Magnetization steps of spins 1 on a triangular prism with all its sides capped

All 9 sites have spin s = 1. H = Σ J Sᵢ·Sⱼ over 21 bonds:
J = 1 on 1–2, 1–3, 1–4, 1–7, 1–9, 2–3, 2–5, 2–7, 2–8, 3–6, 3–8, 3–9, 4–5, 4–6, 4–7, 4–9, 5–6, 5–7, 5–8, 6–8, 6–9
Bound the lowest energy E(S) of each total spin. With M the total Sᶻ, which M are provably the ground state's in H − hM?

Bounds on E(S) are rounded outwards (lower ones down, upper ones up). Gaps, steps and percentages come from the printed numbers.

The polarized state has E(9) = 21×1 = 21. A magnon Σ uᵢS⁻ᵢ lowers this by ε if εuᵢ = Σⱼ J sⱼ(uᵢ − uⱼ). Here Σⱼ J sⱼ is 5 on {1…6} and 4 on {7,8,9}, which leads to ε(ε − 3)²(ε − 4)(ε − 6)³(ε − 7)² = 0. The largest ε is 7 (2-fold). With each spin split into 2s spins 1/2, magnons are bosons whose hard cores and SᶻSᶻ repulsion (J > 0) only raise the energy, so E(9 − k) ≥ 21 − 7k, and ε is the saturation field. A mode with this ε has u = 1 on {1,5} and −1 on {2,4}, and 0 elsewhere.

For S = 3, split H − 2M into solvable pieces, whose minima add up to a lower bound. S(A) sums the spins on the sites A. M′ is a piece's own M:
  0.25 S(1,2,3)² is least at spin 0: 0.25×0 = 0; likewise S(4,5,6)²
  0.25 S(1,2,7)² − 0.5M′ is least at spin 0: 0.25×0 − 0.5×0 = 0; likewise S(1,3,9)², S(2,3,8)², S(4,5,7)², S(4,6,9)² and S(5,6,8)²
  0.25 S(1,4,7)² − 0.5M′ is least at spin 0: 0.25×0 − 0.5×0 = 0; likewise S(1,4,9)², S(2,5,7)², S(2,5,8)², S(3,6,8)² and S(3,6,9)²
Bonds in several pieces get their full J: 2×0.5 = 1 on 1–2, 1–4, 1–7 (and bonds equivalent by symmetry). The pieces' fields total 4×0.5 = 2 on every site. Subtract the squares' s(s+1) terms, 21. The sum is −21, so at M = S, E(S) ≥ −21 + 2S.

A moment bound minimizes ⟨H⟩ requiring only ⟨O†O⟩ ≥ 0 for spin polynomials O of a given degree (at degree 3, scalars and vectors on connected sites), and that S² acts as S(S+1) in the moments used. From degree 2 it also uses two facts about a sector's lowest state: ⟨[H, Sᵢ·Sⱼ×Sₖ]⟩ = 0, and ⟨[O, [H, O]]⟩ ≥ 0 for O = Σ c Sᵢ·Sⱼ. At S = 3 the sizes are 6 (<0.1 s), 80 (0.1 s) and 622 (1 s) moments. Certified bounds on E(S), with the pieces retuned for each S:
S | multiplets | magnons ≥ | pieces ≥ | degree 1 ≥ | degree 2 ≥ | degree 3 ≥ | trial ≤
8 | 8 | 14.000 | 13.500 | 7.499 | 13.751 | 13.999 | 14.000
7 | 36 | 7.000 | 6.000 | 1.541 | 7.371 | 7.633 | 7.761
6 | 111 | 0.000 | −0.858 | −3.583 | 1.836 | 2.126 | 2.257
5 | 258 | −7.000 | −6.000 | −7.873 | −2.856 | −2.546 | −2.340
4 | 468 | −14.000 | −10.500 | −11.329 | −6.696 | −6.394 | −6.230
3 | 672 | −21.000 | −15.000 | −13.950 | −9.658 | −9.363 | −9.276
2 | 750 | −28.000 | −17.000 | −15.733 | −11.706 | −11.366 | −11.116
1 | 603 | −35.000 | −19.000 | −16.667 | −12.880 | −12.518 | −12.256
0 | 232 | −42.000 | −21.000 | −16.501 | −13.202 | −12.811 | −12.625

Relative to the spectrum's width, about 21 + 12.625 = 33.625, the worst gaps to the trial energies are 87% for magnons (at S = 0), 25% for pieces (at S = 0), 19% for degree 1 (at S = 8), 1.9% for degree 2 (at S = 1) and 0.78% for degree 3 (at S = 1).

M = S is lowest wherever its trial energy − hS is below the lower bound − hS′ of every other spin S′. That proves these steps below saturation:
  M = 0 between h = 0 and −12.518 + 12.625 = 0.107
  M = 1 between h = −12.256 + 12.811 = 0.555 and −11.366 + 12.256 = 0.89
  M = 2 between h = −11.116 + 12.518 = 1.402 and −9.363 + 11.116 = 1.753
  M = 3 between h = −9.276 + 11.366 = 2.09 and −6.394 + 9.276 = 2.882
  M = 4 between h = −6.23 + 9.363 = 3.133 and −2.546 + 6.23 = 3.684
  M = 5 between h = −2.34 + 6.394 = 4.054 and 2.126 + 2.34 = 4.466
  M = 6 between h = 2.257 + 2.546 = 4.803 and 7.633 − 2.257 = 5.376
  M = 7 between h = 7.761 − 2.126 = 5.635 and 14 − 7.761 = 6.239
  M = 8 between h = 14 − 7.633 = 6.367 and 21 − 14 = 7
The widest of these, at 1/3 of the full M, spans 11% of the saturation field.